Bounds on Li₃He⁹⁺ (line, R = 1 bohr) carried over from other molecules

Two electrons move in the continuum around fixed nuclei: Li(1), Li(2), He and Li(3) lie on a line in that order, with spacing R, where R = 1. In atomic units Ĥ = h₁ + h₂ + 1/r₁₂, with h = −∇²/2 − 3/r_Li(1) − 3/r_Li(2) − 2/r_He − 3/r_Li(3). Energies omit the nuclear repulsion, 2·6/1 + 9/1 + 6/2 + 9/2 + 9/3 = 31.5. The point group is C∞v, of whose rotations about the z axis only multiples of 45° are used to sort the states. How well do certified results for other charges and sizes bound the energy E of its lowest singlet and triplet, with no new integral?

Bounds are rounded outwards (lower ones down, upper ones up), with L/κ and its weighted sum rounded down and the cost of missing charge up. Percentages come from the printed numbers.

Let another molecule have the certified lower bound L, and fit on some of these centres when enlarged κ times. Scaling gives κT − ΣZ/r + 1/r₁₂ ≥ L/κ with its charges Z, where T is the kinetic energy. From a library of solved molecules of comparable charge and size, a linear program picks some, with weights w that use no more repulsion than Ĥ has (Σw ≤ 1), and leave a share t = 1 − Σwκ ≥ 0 of T. If charges totalling z are missing once w is rounded down, they and tT are bounded like a hydrogenic atom, which costs z²/t for singlets and 5z²/(8t) for triplets. Then E is at least Σ wL/κ less that cost. Each row names a molecule, its charges and the centres that it is put on, and κ is the first two centres' distance here over that in the molecule (rounded up if irrational).

singlets of diatomics | L | κ | Z at Li(1) | Z at Li(2) | Z at He | Z at Li(3) | L/κ | w
C₂¹⁰⁺ (6, 6) on Li(1), Li(2) | −44.857 | 1/1.25 = 0.8 | 6 | 6 | 0 | 0 | −56.072 | 1/12
F₂¹⁶⁺ (9, 9) on Li(1), He | −94.620 | 2/1.25 = 1.6 | 9 | 0 | 9 | 0 | −59.138 | 2/9
F₂¹⁶⁺ (9, 9) on Li(1), Li(3) | −94.620 | 3/1.25 = 2.4 | 9 | 0 | 0 | 9 | −39.425 | 1/18
F₂¹⁶⁺ (9, 9) on Li(2), Li(3) | −94.620 | 2/1.25 = 1.6 | 0 | 9 | 0 | 9 | −59.138 | 5/18
weighted sum |  | 1 | 3 | 3 | 2 | 3 | −36.4320 | 23/36

No charge is missing, so E ≥ −36.4320.

singlets of up to three centres | L | κ | Z at Li(1) | Z at Li(2) | Z at He | Z at Li(3) | L/κ | w
Li₂He⁶⁺ (3, 2, 3) on Li(1), Li(2), Li(3) | −13.951 | 1/1 = 1 | 3 | 2 | 0 | 3 | −13.951 | 0.6
Li₂He⁶⁺ (3, 2, 3) on Li(3), He, Li(1) | −13.951 | 1/1 = 1 | 3 | 0 | 2 | 3 | −13.951 | 0.1
C₃¹⁶⁺ (6, 6, 6) on Li(1), Li(2), He | −56.997 | 1/1 = 1 | 6 | 6 | 6 | 0 | −56.997 | 0.15
C₃¹⁶⁺ (6, 6, 6) on Li(2), He, Li(3) | −56.997 | 1/1 = 1 | 0 | 6 | 6 | 6 | −56.997 | 0.15
weighted sum |  | 1 | 3 | 3 | 2 | 3 | −26.8648 | 1

No charge is missing, so E ≥ −26.8648.

singlets of up to four centres | L | κ | Z at Li(1) | Z at Li(2) | Z at He | Z at Li(3) | L/κ | w
He₃H⁵⁺ (2, 2, 1, 2) on Li(1), Li(2), He, Li(3) | −9.589 | 1/1.25 = 0.8 | 2 | 2 | 1 | 2 | −11.987 | 5/19
He₄⁶⁺ (2, 2, 2, 2) on Li(1), Li(2), He, Li(3) | −8.660 | 1/2 = 0.5 | 2 | 2 | 2 | 2 | −17.320 | 1/19
Li₃H⁸⁺ (3, 3, 1, 3) on Li(1), Li(2), He, Li(3) | −19.034 | 1/1 = 1 | 3 | 3 | 1 | 3 | −19.034 | 7/19
Be₄¹⁴⁺ (4, 4, 4, 4) on Li(1), Li(2), He, Li(3) | −41.178 | 1/0.8 = 1.25 | 4 | 4 | 4 | 4 | −32.943 | 6/19
weighted sum |  | 1 | 3 | 3 | 2 | 3 | −21.4817 | 1

No charge is missing, so E ≥ −21.4817. From above, the library's best singlet trial function for this shape, that of Li₂He₂⁸⁺ (3, 3, 2, 2) on Li(1), Li(2), He, Li(3), with κ = 1, has T ≤ 7.866, 1/r₁₂ ≤ 1.395 and Σ1/r ≥ 2.951 at Li(1), 4.819 at Li(2), 1.948 at He and 0.970 at Li(3), so E ≤ 7.866 + (1.395 − 3·2.951 − 3·4.819 − 2·1.948 − 3·0.970) ≤ −20.855.

triplets of diatomics | L | κ | Z at Li(1) | Z at Li(2) | Z at He | Z at Li(3) | L/κ | w
BeLi⁵⁺ (4, 3) on Li(1), Li(2) | −15.518 | 1/2 = 0.5 | 4 | 3 | 0 | 0 | −31.036 | 2/15
BLi⁶⁺ (5, 3) on Li(1), He | −19.815 | 2/2.5 = 0.8 | 5 | 0 | 3 | 0 | −24.769 | 1/30
F₂¹⁶⁺ (9, 9) on Li(1), He | −94.619 | 2/1.25 = 1.6 | 9 | 0 | 9 | 0 | −59.137 | 0.21
F₂¹⁶⁺ (9, 9) on Li(1), Li(3) | −94.619 | 3/1.25 = 2.4 | 9 | 0 | 0 | 9 | −39.425 | 2/45
F₂¹⁶⁺ (9, 9) on Li(2), Li(3) | −94.619 | 2/1.25 = 1.6 | 0 | 9 | 0 | 9 | −59.137 | 13/45
weighted sum |  | 1123/1125 | 2.99 | 3 | 1.99 | 3 | −36.2188 | 0.71

With z = 0.01 + 0.01 and t = 2/1125, E ≥ −36.2188 − 0.1407 = −36.3595.

triplets of up to three centres | L | κ | Z at Li(1) | Z at Li(2) | Z at He | Z at Li(3) | L/κ | w
Li₂He⁶⁺ (3, 2, 3) on Li(1), Li(2), Li(3) | −13.885 | 1/1 = 1 | 3 | 2 | 0 | 3 | −13.885 | 0.6
Li₂He⁶⁺ (3, 2, 3) on Li(3), He, Li(1) | −13.885 | 1/1 = 1 | 3 | 0 | 2 | 3 | −13.885 | 0.1
C₃¹⁶⁺ (6, 6, 6) on Li(1), Li(2), He | −56.175 | 1/1 = 1 | 6 | 6 | 6 | 0 | −56.175 | 0.15
C₃¹⁶⁺ (6, 6, 6) on Li(2), He, Li(3) | −56.175 | 1/1 = 1 | 0 | 6 | 6 | 6 | −56.175 | 0.15
weighted sum |  | 1 | 3 | 3 | 2 | 3 | −26.5720 | 1

No charge is missing, so E ≥ −26.5720.

triplets of up to four centres | L | κ | Z at Li(1) | Z at Li(2) | Z at He | Z at Li(3) | L/κ | w
He₄⁶⁺ (2, 2, 2, 2) on Li(1), Li(2), He, Li(3) | −11.301 | 1/1.25 = 0.8 | 2 | 2 | 2 | 2 | −14.127 | 5/24
He₄⁶⁺ (2, 2, 2, 2) on Li(1), Li(2), He, Li(3) | −8.578 | 1/2 = 0.5 | 2 | 2 | 2 | 2 | −17.156 | 1/24
Li₃H⁸⁺ (3, 3, 1, 3) on Li(1), Li(2), He, Li(3) | −17.992 | 1/1 = 1 | 3 | 3 | 1 | 3 | −17.992 | 0.5
Be₄¹⁴⁺ (4, 4, 4, 4) on Li(1), Li(2), He, Li(3) | −39.963 | 1/0.8 = 1.25 | 4 | 4 | 4 | 4 | −31.971 | 0.25
weighted sum |  | 1 | 3 | 3 | 2 | 3 | −20.6468 | 1

No charge is missing, so E ≥ −20.6468. From above, the library's best triplet trial function for this shape, that of Li₂He₂⁸⁺ (3, 2, 3, 2) on Li(3), He, Li(2), Li(1), with κ = 1, has T ≤ 8.665, 1/r₁₂ ≤ 0.607 and Σ1/r ≥ 3.095 at Li(3), 2.501 at He, 3.572 at Li(2) and 1.415 at Li(1), so E ≤ 8.665 + (0.607 − 3·3.095 − 2·2.501 − 3·3.572 − 3·1.415) ≤ −19.976.

Solving this system directly shows the losses. In brackets is each bound's distance from the direct upper bound, relative to the ionization energy (the ion's ground energy, from a separate trial function, less this level's upper bound: −11.214 + 20.923 = 9.709 for ¹Σ⁺, −11.214 + 20.175 = 8.961 for ³Σ⁺):

spin | direct enclosure | direct, without electron repulsion | carried lower bounds | carried upper bound
singlet | [−20.92531, −20.92334] | −22.442 (16%) | −36.4320 (160%), −26.8648 (61%), −21.4817 (5.8%) | −20.855 (0.70%)
triplet | [−20.17792, −20.17598] | −20.829 (7.3%) | −36.3595 (181%), −26.5720 (71%), −20.6468 (5.3%) | −19.976 (2.2%)

The carried bounds alone put the triplet at least 0.2082 above the singlet.